Ising model on the rectangular lattice: how to share the energy among clusters

The infinite rectangular lattice consists of the integer points (x, y), with metric R² = x² + 2y². Each site has a spin σ = ±1, and H = Σ J σᵢσⱼ − Σ h σᵢ, counting each pair once, with couplings labelled by symmetry class.

class | R² | example | pairs per site
1 | 1 | (0,0) to (1,0) | 1
2 | 2 | (0,0) to (0,1) | 1
4 | 4 | (0,0) to (2,0) | 1
5 | 6 | (0,0) to (2,1) | 2

Bound the ground-state energy per site, E₀, for (J₁, J₂, J₄, J₅, h) = (10, −4, 2, 1, 2), (5, −1, 1, 2, 6) and (3, −1, 1, 1, 8).

With spatial averages M = ⟨σ⟩ and C = ⟨σᵢσⱼ⟩, the energy per site is E = J₁C₁ + J₂C₂ + J₄C₄ + 2J₅C₅ − hM. If a cluster's energy ε averages to E over its symmetry images, then E₀ ≥ min ε. Equal shares divide each coefficient by the number of such terms in the cluster. Optimized shares, from a linear program, move weight between terms that are congruent under the lattice's symmetries. Consistent marginals also allow differences of congruent products that are not in H, which average to zero too. Every bound is checked exactly on all states. The clusters need not be nested, and a site's letter also stands for its value.

sites | cluster | terms in M, C₁, C₂, C₄, C₅ | states up to symmetry
6 | a (0,0), b (1,0), c (2,0), d (0,1), e (1,1), f (2,1) | 6, 4, 3, 2, 2 | 24
8 | a (−1,0), b (0,0), c (1,0), d (2,0), e (−1,1), f (0,1), g (1,1), k (2,1) | 8, 6, 4, 4, 4 | 76
10 | a (−1,0), b (0,0), c (1,0), d (2,0), e (3,0), f (−1,1), g (0,1), k (1,1), l (2,1), m (3,1) | 10, 8, 5, 6, 6 | 288
12 | a (−1,0), b (0,0), c (1,0), d (2,0), e (−1,1), f (0,1), g (1,1), k (2,1), l (−1,2), m (0,2), o (1,2), p (2,2) | 12, 9, 8, 6, 8 | 1120

The 6-site cluster can be checked by hand. The table below lists its states up to symmetry, with their sums of the terms in M, C₁, C₂, C₄, C₅, and their energies.
For (10, −4, 2, 1, 2), equal shares for (M, C₁, C₂, C₄, C₅) are (−1/3, 5/2, −4/3, 1, 1), which gives ε₁ ≥ −32/3. Adding (1/12)(a + c + d + f) − (1/6)(b + e), which averages to 0, gives ε₁′ ≥ −10.
For (5, −1, 1, 2, 6), equal shares are (−1, 5/4, −1/3, 1/2, 2), which gives ε₂ ≥ −8. Adding −(1/4)(a + c + d + f) + (1/2)(b + e), which averages to 0, gives ε₂′ ≥ −7.
For (3, −1, 1, 1, 8), equal shares are (−4/3, 3/4, −1/3, 1/2, 1), which gives ε₃ ≥ −20/3. Adding −(1/4)(a + c + d + f) + (1/2)(b + e), which averages to 0, gives ε₃′ ≥ −17/3.

abcdef | sums of its terms | 6ε₁ | 6ε₁′ | 12ε₂ | 3ε₂′ | 12ε₃ | 3ε₃′
++++++ | 6, 4, 3, 2, 2 | 48 | 48 | 36 | 9 | −36 | −9
+++++− | 4, 2, 1, 0, 0 | 14 | 13 | −22 | −4 | −50 | −11
++++−+ | 4, 0, 1, 2, 2 | 8 | 10 | 8 | −1 | −32 | −11
++++−− | 2, 2, −1, 0, 0 | 34 | 35 | 10 | 1 | −10 | −4
+++−+− | 2, 0, −1, 2, −2 | 4 | 2 | −56 | −11 | −40 | −7
+++−−− | 0, 4, −3, 2, −2 | 84 | 84 | 36 | 9 | 36 | 9
++−++− | 2, 0, 3, −2, −2 | −52 | −54 | −96 | −21 | −80 | −17
++−+−+ | 2, −2, −1, 0, 0 | −26 | −25 | −50 | −14 | −46 | −13
++−+−− | 0, 0, 1, −2, −2 | −32 | −32 | −64 | −16 | −40 | −10
++−−++ | 2, 0, −1, −2, 2 | 4 | 2 | 16 | 7 | −16 | −1
++−−+− | 0, −2, 1, 0, 0 | −38 | −41 | −34 | −4 | −22 | −1
++−−−+ | 0, 0, −3, −2, 2 | 24 | 24 | 48 | 12 | 24 | 6
++−−−− | −2, 2, −1, 0, 0 | 42 | 41 | 58 | 16 | 54 | 15
+−++−+ | 2, −4, 3, 2, 2 | −64 | −60 | −36 | −15 | −44 | −17
+−++−− | 0, −2, 1, 0, 0 | −38 | −35 | −34 | −13 | −22 | −10
+−+−+− | 0, −4, −3, 2, −2 | −36 | −36 | −84 | −21 | −36 | −9
+−+−−− | −2, 0, −1, 2, −2 | 12 | 14 | −8 | −5 | 24 | 3
+−−+−− | −2, 0, 3, −2, −2 | −44 | −42 | −48 | −15 | −16 | −7
+−−−+− | −2, −2, −1, 0, 0 | −18 | −19 | −2 | 1 | 18 | 6
+−−−−+ | −2, 0, −1, −2, 2 | 12 | 14 | 64 | 13 | 48 | 9
+−−−−− | −4, 2, 1, 0, 0 | 30 | 31 | 74 | 17 | 78 | 18
−+−−+− | −2, −4, 3, 2, 2 | −56 | −60 | 12 | 9 | 20 | 11
−+−−−− | −4, 0, 1, 2, 2 | 24 | 22 | 104 | 29 | 96 | 27
−−−−−− | −6, 4, 3, 2, 2 | 72 | 72 | 180 | 45 | 156 | 39

For (10, −4, 2, 1, 2), take σ = −1 only where x ≡ 0 mod 2 (2-site cell). Its moments (M, C₁, C₂, C₄, C₅) are (0, −1, 1, 1, 1), so E₀ ≤ −10. The table gives a lowest state of each cluster under equal shares, and its lower bounds. Gaps, in brackets, are relative to the ordering energy (a uniformly random configuration’s energy minus this one’s), 10. Consistent marginals gain nothing over optimized shares on these clusters.

sites | lowest state | equal | optimized
6 | +−++−+ | −32/3 (6.7%) | −10
8 | +−−++−−+ | −34/3 (13%) | −10
10 | +−++−+−++− | −161/15 (7.3%) | −10
12 | +−−++−−++−−+ | −34/3 (13%) | −10

So E₀ = −10. On 6 sites equal shares pick +−++−+, which, averaged over the cluster's symmetries, gives ⟨b⟩ = −1 but ⟨a⟩ = 1, although these are congruent.

For (5, −1, 1, 2, 6), take σ = −1 only where x + y ≡ 0 mod 2 (2-site cell). Its moments are (0, −1, −1, 1, −1), so E₀ ≤ −7. Gaps, in brackets, are relative to the ordering energy, 7. Consistent marginals gain nothing over optimized shares on these clusters.

sites | lowest state | equal | optimized
6 | ++−++− | −8 (14%) | −7
8 | +−−++−−+ | −23/3 (9.5%) | −7
10 | ++−−+++−−+ | −36/5 (2.9%) | −7
12 | +−−++−−++−−+ | −23/3 (9.5%) | −7

So E₀ = −7.

For (3, −1, 1, 1, 8), take σ = −1 only where x ≡ 0 mod 3 (3-site cell). Its moments are (1/3, −1/3, 1, −1/3, −1/3), so E₀ ≤ −17/3. Gaps, in brackets, are relative to the ordering energy, 17/3. Consistent marginals gain nothing over optimized shares on these clusters.

sites | lowest state | equal | optimized
6 | ++−++− | −20/3 (18%) | −17/3
8 | ++−+++−+ | −6 (5.9%) | −17/3
10 | ++−++++−++ | −34/5 (20%) | −17/3
12 | ++−+++−+++−+ | −6 (5.9%) | −17/3

So E₀ = −17/3.

The linear programs for the two largest clusters took 0.1 s on 10 sites and 1 s on 12 sites.